Density-matrix bounds for cyanoacetylene (HCCCN) as the C2–C3 bond stretches, (8e, 8o)

The model geometry is linear, with these bond lengths in Å: C1–C2 1.20; C2–C3 1.37; C3–N 1.15; C1–H 1.05. From there C2–C3 is set to r = 1.2, 1.37, 1.6, 2, 2.3, 2.7 and 3.4 Å, the pieces moving rigidly. At each point H is the Coulomb Hamiltonian of 8 electrons in the 8 natural orbitals of a ¹A₁ CASSCF/cc-pVDZ solution, with 9 inner orbitals (7 a₁, 1 b₁, 1 b₂) kept full. This finite model is defined by its integrals in double precision, and its lower bounds say nothing about the continuum.

Orbitals at 1.37 Å (C2v labels; main atomic weights):
1 (a₁): σ(C2–C3); C3 2p 33%, C2 2p 27%, C2 2s 20%
2 (a₁): σ(C1–C2); C1 2p 30%, C2 2p 26%, C2 2s 23%
3 (b₁), 4 (b₂): π(C1–C2); C2 2p 50%, C1 2p 47%
5 (b₁), 6 (b₂): π*(C1–C2); C1 2p 52%, C2 2p 45%
7 (a₁): σ*(C–C); C2 2s 50%, C1 2s 25%
8 (a₁): σ*(C–C); C2 2p 40%, C3 2s 26%, C1 2s 14%

E(r) is H's lowest singlet eigenvalue, in millihartree (mEh) from −168.559 hartree. The correlation energy will mean its depth below the restricted Hartree–Fock solution of H that is reached from Φ, the closed-shell determinant of these orbitals with most weight in that state. How do the lower bounds hold up along this path, and do MP2 or coupled cluster fall below them?

Energy bounds are rounded outwards (lower ones down, upper ones up), and MP2, CCSD and CCSD(T) energies towards E. The bounds' gaps, and the percentages that follow, come from the printed numbers.

⟨H⟩ is linear in the one- and two-electron density matrices (the moments), so its minimum under conditions that every state obeys is a lower bound, here certified in interval arithmetic. The minimizing moments are called the optimum. With annihilators a, occupations n = a†a and their total N, ⟨B†B⟩ ≥ 0 for any linear combination B of monomials aa (D), a†a† (Q) or a†a (G). For aaa (T1) or a†aa (T2), the three-electron terms cancel in ⟨B†B + BB†⟩ ≥ 0. The moments are spin-invariant, and obey the sum rules ⟨X(N − 8)⟩ = ⟨XS_z⟩ = 0 for X = 1 or a†a.

Full CI gives the trial state Ψ (¹A₁), which is numerically exact, so the gaps below are the lower bounds' own slack.
r | natural occupations | weight of Φ | correlation energy | E ≤
1.2 Å | 1.99 1.98 1.94 1.94 0.06 0.06 0.02 0.01 | 0.93 | 116 | −67.641
1.37 Å | 1.99 1.98 1.94 1.94 0.06 0.06 0.02 0.01 | 0.93 | 122 | −121.676
1.6 Å | 1.98 1.97 1.94 1.94 0.06 0.06 0.03 0.01 | 0.92 | 132 | −103.922
2 Å | 1.98 1.93 1.93 1.91 0.09 0.07 0.07 0.02 | 0.89 | 154 | −16.734
2.3 Å | 1.98 1.93 1.93 1.81 0.19 0.07 0.07 0.02 | 0.84 | 177 | 38.590
2.7 Å | 1.98 1.93 1.93 1.59 0.42 0.07 0.07 0.02 | 0.73 | 219 | 81.685
3.4 Å | 1.98 1.92 1.92 1.21 0.79 0.08 0.08 0.02 | 0.55 | 298 | 102.696

Lower bounds, with each gap as a share of the correlation energy:
r | DQ | DQG | DQG+T1 | DQG+T1+T2
1.2 Å | −575 (437%) | −78.47 (9.3%) | −72.09 (3.8%) | −68.377 (0.63%)
1.37 Å | −672 (451%) | −134.10 (10%) | −126.30 (3.8%) | −122.450 (0.63%)
1.6 Å | −728 (473%) | −117.90 (11%) | −109.08 (3.9%) | −104.791 (0.66%)
2 Å | −743 (472%) | −33.44 (11%) | −23.44 (4.4%) | −17.850 (0.72%)
2.3 Å | −752 (447%) | 18.1 (12%) | 30.41 (4.6%) | 37.291 (0.73%)
2.7 Å | −794 (400%) | 55.5 (12%) | 71.76 (4.5%) | 80.229 (0.66%)
3.4 Å | −821 (310%) | 74.4 (9.5%) | 92.17 (3.5%) | 101.163 (0.51%)
mean seconds | 0.05 | 0.09 | 0.2 | 1.3

Next is the DQG optimum, uncertified. An eigenvalue is the least value of a condition's mean square over B with coefficients of norm 1 (– if above −10⁻⁵).
r | DQG gap | largest difference from Ψ's occupations | T1 eigenvalue | T2 eigenvalue | gap closed by T1
1.2 Å | 10.829 | 0.0066 | −0.0041 | −0.0057 | 59%
1.37 Å | 12.424 | 0.0073 | −0.0055 | −0.0077 | 63%
1.6 Å | 13.978 | 0.0088 | −0.0072 | −0.0097 | 63%
2 Å | 16.706 | 0.020 | −0.011 | −0.012 | 60%
2.3 Å | 20.49 | 0.055 | −0.015 | −0.017 | 60%
2.7 Å | 26.185 | 0.12 | −0.025 | −0.028 | 62%
3.4 Å | 28.296 | 0.097 | −0.027 | −0.028 | 63%

At 1.37 Å, Ψ has the leading weights |22220000⟩ 0.927, |22111100⟩ 0.018, |22022000⟩ 0.015 (digits are occupations of that point's natural orbitals, in order). The DQG optimum violates T1, for example on orbitals 1 [σ(C2–C3)], 2 [σ(C1–C2)] and 7, 8 [σ*(C–C)]. Take B₁ = a₈↑a₇↑a₂↑ and B₂ = a₈↑a₇↑a₁↑ (braces are anticommutators).
rounded mean of | Ψ | DQG
{B₁†, B₁} = n₂↑n₇↑n₈↑ + (1−n₂↑)(1−n₇↑)(1−n₈↑) = 1 − n₂↑ − n₇↑ − n₈↑ + n₂↑n₇↑ + n₂↑n₈↑ + n₇↑n₈↑ | 0.0016 | 0.0012
{B₂†, B₂} = n₁↑n₇↑n₈↑ + (1−n₁↑)(1−n₇↑)(1−n₈↑) | 0.0010 | 0.0007
{B₁†, B₂} = [n₇↑n₈↑ − (1−n₇↑)(1−n₈↑)]a†₂↑a₁↑ = −(1 − n₇↑ − n₈↑)a†₂↑a₁↑ | 0.0008 | 0.0022
In the last column the cross term's size exceeds the Cauchy–Schwarz limit √(0.0012×0.0007) = 0.0009. For B = B₁ − B₂, ⟨B†B + BB†⟩ = 0.0012 + 0.0007 − 2×0.0022 = −0.0025, against 0.0010 in Ψ. Alone, this 2×2 block gives E ≥ −133.90, closing 1.6% of the gap.

That optimum also violates T2, for example on orbitals 2 [σ(C1–C2)], 3, 4 [π(C1–C2)], 5, 6 [π*(C1–C2)] and 7 [σ*(C–C)]. Take B₁ = a†₃↓a₇↑a₆↑, B₂ = a†₅↓a₆↑a₂↑ and B₃ = a†₅↓a₇↑a₄↑.
rounded mean of | Ψ | DQG
{B₁†, B₁} = (1−n₃↓)n₆↑n₇↑ + n₃↓(1−n₆↑)(1−n₇↑) = n₃↓ − n₃↓n₆↑ − n₃↓n₇↑ + n₆↑n₇↑ | 0.9403 | 0.9389
{B₂†, B₂} = n₂↑(1−n₅↓)n₆↑ + (1−n₂↑)n₅↓(1−n₆↑) | 0.0226 | 0.0241
{B₃†, B₃} = n₄↑(1−n₅↓)n₇↑ + (1−n₄↑)n₅↓(1−n₇↑) | 0.0131 | 0.0096
{B₁†, B₂} = −[n₆↑ + (1−n₆↑)]a†₅↓a†₇↑a₃↓a₂↑ = −a†₅↓a†₇↑a₃↓a₂↑ | 0.0439 | 0.0528
{B₁†, B₃} = −[n₇↑ + (1−n₇↑)]a†₅↓a†₆↑a₄↑a₃↓ = −a†₅↓a†₆↑a₄↑a₃↓ | 0.0793 | 0.0895
{B₂†, B₃} = [(1−n₅↓) + n₅↓]a†₂↑a†₆↑a₇↑a₄↑ = a†₂↑a†₆↑a₇↑a₄↑ | 0.0115 | 0.0134
For B = B₁ + 4B₂ − 10B₃, the last column gives ⟨B†B + BB†⟩ = 0.9389 + 16×0.0241 + 100×0.0096 + 8×0.0528 − 20×0.0895 − 80×0.0134 = −0.1551, against 0.4571 in Ψ. Alone, this 3×3 block gives E ≥ −134.07, closing 0.2% of the gap.

At 3.4 Å, where the DQG gap is largest in mEh, Ψ has the leading weights |22220000⟩ 0.551, |22202000⟩ 0.355, |21120110⟩ 0.011. The DQG optimum violates T1, for example on orbitals 2 [π(C1–C2)] and 6 [π*(C1–C2)]. For B = a₆↑a₂↓a₂↑, {B†, B} = n₂↑n₂↓n₆↑ + (1−n₂↑)(1−n₂↓)(1−n₆↑) = 1 − n₂↑ − n₂↓ − n₆↑ + n₂↑n₂↓ + n₂↑n₆↑ + n₂↓n₆↑ has the mean 0.001 in Ψ, but −0.015 in that optimum. Alone, this inequality gives E ≥ 74.9, closing 1.8% of the gap.

That optimum also violates T2, for example on orbitals 2 [π(C1–C2)], 4 [σ(C2–C3)] and 5 [σ*(C2–C3)]. For B = a†₂↓a₅↑a₄↑, {B†, B} = (1−n₂↓)n₄↑n₅↑ + n₂↓(1−n₄↑)(1−n₅↑) = n₂↓ − n₂↓n₄↑ − n₂↓n₅↑ + n₄↑n₅↑ has the mean 0.005 in Ψ, but −0.011 in that optimum. Alone, this inequality gives E ≥ 74.8, closing 1.4% of the gap.

MP2, CCSD (iterated from the CISD amplitudes) and CCSD(T) are floating-point values for the same H, on the restricted Hartree–Fock solution that Φ relaxes to. A value below a lower bound is marked with the first rung that shows it. Unmarked values lie above E.
r | HOMO–LUMO gap (hartree) | MP2 | CCSD | CCSD(T)
1.2 Å | 0.73 | −57.3 | −66.34 | −66.52
1.37 Å | 0.76 | −109.5 | −120.36 | −120.55
1.6 Å | 0.77 | −88.5 | −102.48 | −102.75
2 Å | 0.56 | 7.8 | −14.86 | −15.49
2.3 Å | 0.45 | 74.3 | 41.0 | 39.74
2.7 Å | 0.36 | 138.1 | 85.0 | 81.94
3.4 Å | 0.24 | 180.2 | 107.0 | 98.5 < DQG+T1+T2
CCSD(T) is below this H's exact energy at 3.4 Å, by at least 101.163 − 98.5 = 2.663 mEh (0.89% of the correlation energy).

One point's lower bound and another's upper bound enclose E(3.4 Å) − E(1.37 Å), which the trial energies put at 224.372.
conditions | at least | at most | width over that
DQG | 74.4 − (−121.676) = 196.076 | 102.696 − (−134.10) = 236.796 | 18%
DQG+T1 | 92.17 − (−121.676) = 213.846 | 102.696 − (−126.30) = 228.996 | 6.8%
DQG+T1+T2 | 101.163 − (−121.676) = 222.839 | 102.696 − (−122.450) = 225.146 | 1.0%
DQG proves that 1.37 Å is the lowest of these points in this orbital space, whereas DQ cannot rule out 1.2 Å, 1.6 Å, 2 Å, 2.3 Å, 2.7 Å or 3.4 Å.